Density-matrix bounds for the methaniminium ion (H₂CNH₂⁺) as its C–H bonds stretch, (6e, 6o)

The model geometry is planar C2v, with these bond lengths in Å: C–N 1.28; C–H1, C–H2 1.09; N–H3, N–H4 1.02. Angles: H1–C–N 120°, H3–N–C 122°. From there C–H1 and C–H2 are set to r = 0.9, 1.09, 1.3, 1.6, 1.9, 2.2 and 2.7 Å, the pieces moving rigidly. At each point H is the Coulomb Hamiltonian of 6 electrons in the 6 natural orbitals of a ¹A₁ CASSCF/def2-SVP solution, with 5 inner orbitals (4 a₁, 1 b₂) kept full. This finite model is defined by its integrals in double precision, and its lower bounds say nothing about the continuum.

Orbitals at 1.09 Å (C2v labels; main atomic weights):
1 (a₁): σ(C–H); H1/H2 1s 41%, C 2s 35%
2 (b₂): σ(C–H); C 2p 59%, H1/H2 1s 39%
3 (b₁): π(C–N); N 2p 68%, C 2p 32%
4 (b₁): π*(C–N); C 2p 66%, N 2p 32%
5 (a₁): σ*(C–H); H1/H2 1s 55%, C 2s 29%
6 (b₂): σ*(C–H); H1/H2 1s 57%, C 2p 35%

E(r) is H's lowest singlet eigenvalue, in millihartree (mEh) from −94.314 hartree. The correlation energy will mean its depth below the restricted Hartree–Fock solution of H that is reached from Φ, the closed-shell determinant of these orbitals with most weight in that state. How do the lower bounds hold up along this path, and do MP2 or coupled cluster fall below them?

Energy bounds are rounded outwards (lower ones down, upper ones up), and MP2, CCSD and CCSD(T) energies towards E. The bounds' gaps, and the percentages that follow, come from the printed numbers.

⟨H⟩ is linear in the one- and two-electron density matrices (the moments), so its minimum under conditions that every state obeys is a lower bound, here certified in interval arithmetic. The minimizing moments are called the optimum. With annihilators a, occupations n = a†a and their total N, ⟨B†B⟩ ≥ 0 for any linear combination B of monomials aa (D), a†a† (Q) or a†a (G). For aaa (T1) or a†aa (T2), the three-electron terms cancel in ⟨B†B + BB†⟩ ≥ 0. The moments are spin-invariant, and obey the sum rules ⟨X(N − 6)⟩ = ⟨XS_z⟩ = 0 for X = 1 or a†a.

Full CI gives the trial state Ψ (¹A₁), which is numerically exact, so the gaps below are the lower bounds' own slack.
r | natural occupations | weight of Φ | correlation energy | E ≤
0.9 Å | 1.99 1.99 1.93 0.07 0.01 0.01 | 0.96 | 57.3 | 11.621
1.09 Å | 1.98 1.98 1.93 0.07 0.02 0.02 | 0.95 | 66.6 | −67.271
1.3 Å | 1.97 1.96 1.93 0.07 0.04 0.03 | 0.93 | 79.8 | −34.014
1.6 Å | 1.94 1.93 1.91 0.08 0.07 0.07 | 0.90 | 104 | 66.773
1.9 Å | 1.93 1.89 1.81 0.18 0.12 0.07 | 0.82 | 134 | 159.167
2.2 Å | 1.93 1.84 1.59 0.40 0.17 0.07 | 0.70 | 169 | 221.490
2.7 Å | 1.94 1.92 1.08 0.92 0.07 0.07 | 0.50 | 259 | 248.489

Lower bounds, with each gap as a share of the correlation energy:
r | DQ | DQG | DQG+T1 | DQG+T1+T2
0.9 Å | −80.4 (161%) | 7.94 (6.4%) | 11.105 (0.90%) | 11.592 (0.051%)
1.09 Å | −184.6 (176%) | −72.18 (7.4%) | −67.962 (1.0%) | −67.333 (0.093%)
1.3 Å | −189.4 (195%) | −40.29 (7.9%) | −35.005 (1.2%) | −34.140 (0.16%)
1.6 Å | −150 (208%) | 58.32 (8.1%) | 65.132 (1.6%) | 66.507 (0.26%)
1.9 Å | −117 (206%) | 148.01 (8.3%) | 156.50 (2.0%) | 158.748 (0.31%)
2.2 Å | −153 (222%) | 206.15 (9.1%) | 218.12 (2.0%) | 220.932 (0.33%)
2.7 Å | −174 (163%) | 240.05 (3.3%) | 247.483 (0.39%) | 248.328 (0.062%)
mean seconds | 0.05 | 0.08 | 0.1 | 0.4

Next is the DQG optimum, uncertified. An eigenvalue is the least value of a condition's mean square over B with coefficients of norm 1 (– if above −10⁻⁵).
r | DQG gap | largest difference from Ψ's occupations | T1 eigenvalue | T2 eigenvalue | gap closed by T1
0.9 Å | 3.681 | 0.0029 | −0.0025 | −0.0036 | 86%
1.09 Å | 4.909 | 0.0045 | −0.0038 | −0.0055 | 86%
1.3 Å | 6.276 | 0.0066 | −0.0059 | −0.0091 | 84%
1.6 Å | 8.453 | 0.011 | −0.0098 | −0.014 | 81%
1.9 Å | 11.157 | 0.016 | −0.017 | −0.022 | 76%
2.2 Å | 15.34 | 0.022 | −0.027 | −0.037 | 78%
2.7 Å | 8.439 | 0.036 | −0.017 | −0.032 | 88%

At 1.09 Å, Ψ has the leading weights |222000⟩ 0.949, |220200⟩ 0.031, |112011⟩ 0.0070 (digits are occupations of that point's natural orbitals, in order). The DQG optimum violates T1, for example on orbitals 1 [σ(C–H)], 3 [π(C–N)] and 4 [π*(C–N)]. For B = a₄↓a₃↑a₁↑ (braces are anticommutators), {B†, B} = n₁↑n₃↑n₄↓ + (1−n₁↑)(1−n₃↑)(1−n₄↓) = 1 − n₁↑ − n₃↑ − n₄↓ + n₁↑n₃↑ + n₁↑n₄↓ + n₃↑n₄↓ has the mean 0.0005 in Ψ, but −0.0014 in that optimum. Alone, this inequality gives E ≥ −71.98, closing 4.1% of the gap.

That optimum also violates T2, for example on orbitals 1 [σ(C–H)], 3 [π(C–N)], 4 [π*(C–N)] and 5 [σ*(C–H)]. Take B₁ = a†₁↓a₃↓a₃↑ and B₂ = a†₅↓a₄↓a₃↑.
rounded mean of | Ψ | DQG
{B₁†, B₁} = (1−n₁↓)n₃↑n₃↓ + n₁↓(1−n₃↑)(1−n₃↓) = n₁↓ − n₁↓n₃↑ − n₁↓n₃↓ + n₃↑n₃↓ | 0.0392 | 0.0391
{B₂†, B₂} = n₃↑n₄↓(1−n₅↓) + (1−n₃↑)(1−n₄↓)n₅↓ | 0.0020 | 0.0001
{B₁†, B₂} = [n₃↑ + (1−n₃↑)]a†₃↓a†₅↓a₄↓a₁↓ = a†₃↓a†₅↓a₄↓a₁↓ | 0.0061 | 0.0084
In the last column the cross term's size exceeds the Cauchy–Schwarz limit √(0.0391×0.0001) = 0.0020. For B = B₁ − 3B₂, ⟨B†B + BB†⟩ = 0.0391 + 9×0.0001 − 6×0.0084 = −0.0104, against 0.0206 in Ψ. Alone, this 2×2 block gives E ≥ −72.01, closing 3.5% of the gap.

At 2.2 Å, where the DQG gap is largest in mEh, Ψ has the leading weights |222000⟩ 0.700, |220200⟩ 0.125, |211110⟩ 0.091. The DQG optimum violates T2, for example on orbitals 2, 3 [σ(C–H)] and 4, 5 [σ*(C–H)]. Take B₁ = a†₃↓a₅↑a₂↑ and B₂ = a†₅↓a₅↑a₄↑.
rounded mean of | Ψ | DQG
{B₁†, B₁} = n₂↑(1−n₃↓)n₅↑ + (1−n₂↑)n₃↓(1−n₅↑) = n₃↓ − n₂↑n₃↓ + n₂↑n₅↑ − n₃↓n₅↑ | 0.028 | 0.016
{B₂†, B₂} = n₄↑n₅↑(1−n₅↓) + (1−n₄↑)(1−n₅↑)n₅↓ | 0.009 | −0.004
{B₁†, B₂} = [n₅↑ + (1−n₅↑)]a†₂↑a†₅↓a₄↑a₃↓ = a†₂↑a†₅↓a₄↑a₃↓ | 0.010 | 0.019
The last column's −0.004 for B₂ is already impossible, and the cross term makes it worse. For B = B₁ − B₂, ⟨B†B + BB†⟩ = 0.016 − 0.004 − 2×0.019 = −0.026, against 0.017 in Ψ. Alone, this 2×2 block gives E ≥ 206.91, closing 5.0% of the gap.

That optimum also violates T1, for example on orbitals 2 [σ(C–H)], 5 [σ*(C–H)] and 6 [π*(C–N)]. Take B₁ = a₆↑a₅↓a₂↑ and B₂ = a₆↑a₅↑a₂↓.
rounded mean of | Ψ | DQG
{B₁†, B₁} = n₂↑n₅↓n₆↑ + (1−n₂↑)(1−n₅↓)(1−n₆↑) = 1 − n₂↑ − n₅↓ − n₆↑ + n₂↑n₅↓ + n₂↑n₆↑ + n₅↓n₆↑ | 0.029 | 0.003
{B₂†, B₂} = n₂↓n₅↑n₆↑ + (1−n₂↓)(1−n₅↑)(1−n₆↑) | 0.028 | 0.002
{B₁†, B₂} = [n₆↑ + (1−n₆↑)]a†₂↑a†₅↓a₅↑a₂↓ = a†₂↑a†₅↓a₅↑a₂↓ | 0.013 | 0.019
In the last column the cross term's size exceeds the Cauchy–Schwarz limit √(0.003×0.002) = 0.002. For B = B₁ − B₂, ⟨B†B + BB†⟩ = 0.003 + 0.002 − 2×0.019 = −0.033, against 0.031 in Ψ. Alone, this 2×2 block gives E ≥ 206.59, closing 2.9% of the gap.

At 2.7 Å, Ψ has the leading weights |222000⟩ 0.503, |220200⟩ 0.425, |202020⟩ 0.017. The DQG optimum violates T2, for example on orbitals 1 [π(C–N)], 2 [on C] and 6 [π*(C–N)]. Take B₁ = a†₆↓a₂↑a₁↓ and B₂ = a†₂↓a₆↑a₁↓.
rounded mean of | Ψ | DQG
{B₁†, B₁} = n₁↓n₂↑(1−n₆↓) + (1−n₁↓)(1−n₂↑)n₆↓ = n₆↓ + n₁↓n₂↑ − n₁↓n₆↓ − n₂↑n₆↓ | 0.933 | 0.947
{B₂†, B₂} = n₁↓(1−n₂↓)n₆↑ + (1−n₁↓)n₂↓(1−n₆↑) | 0.004 | −0.002
{B₁†, B₂} = −[n₁↓ + (1−n₁↓)]a†₂↑a†₂↓a₆↓a₆↑ = −a†₂↑a†₂↓a₆↓a₆↑ | 0.058 | 0.096
The last column's −0.002 for B₂ is already impossible, and the cross term makes it worse. For B = B₁ − 6B₂, ⟨B†B + BB†⟩ = 0.947 − 36×0.002 − 12×0.096 = −0.277, against 0.381 in Ψ. Alone, this 2×2 block, the better of two tried, gives E ≥ 241.45, closing 17% of the gap.

MP2, CCSD (iterated from the CISD amplitudes) and CCSD(T) are floating-point values for the same H, on the restricted Hartree–Fock solution that Φ relaxes to. A value below a lower bound is marked with the first rung that shows it. Unmarked values lie above E.
r | HOMO–LUMO gap (hartree) | MP2 | CCSD | CCSD(T)
0.9 Å | 0.73 | 30.3 | 11.89 | 11.675
1.09 Å | 0.74 | −45.1 | −66.96 | −67.205
1.3 Å | 0.74 | −6.5 | −33.54 | −33.896
1.6 Å | 0.67 | 105.2 | 67.86 | 67.12
1.9 Å | 0.46 | 213.4 | 162.0 | 160.18
2.2 Å | 0.31 | 297.3 | 224.7 | 221.85
2.7 Å | 0.16 | 329.7 | 249.28 | 245.6 < DQG+T1
CCSD(T) is below this H's exact energy at 2.7 Å, by at least 248.328 − 245.6 = 2.728 mEh (1.1% of the correlation energy).

One point's lower bound and another's upper bound enclose E(2.7 Å) − E(1.09 Å), which the trial energies put at 315.76.
conditions | at least | at most | width over that
DQG | 240.05 − (−67.271) = 307.321 | 248.489 − (−72.18) = 320.669 | 4.2%
DQG+T1 | 247.483 − (−67.271) = 314.754 | 248.489 − (−67.962) = 316.451 | 0.54%
DQG+T1+T2 | 248.328 − (−67.271) = 315.599 | 248.489 − (−67.333) = 315.822 | 0.071%
DQG proves that 1.09 Å is the lowest of these points in this orbital space, whereas DQ cannot rule out 0.9 Å, 1.3 Å, 1.6 Å, 1.9 Å, 2.2 Å or 2.7 Å.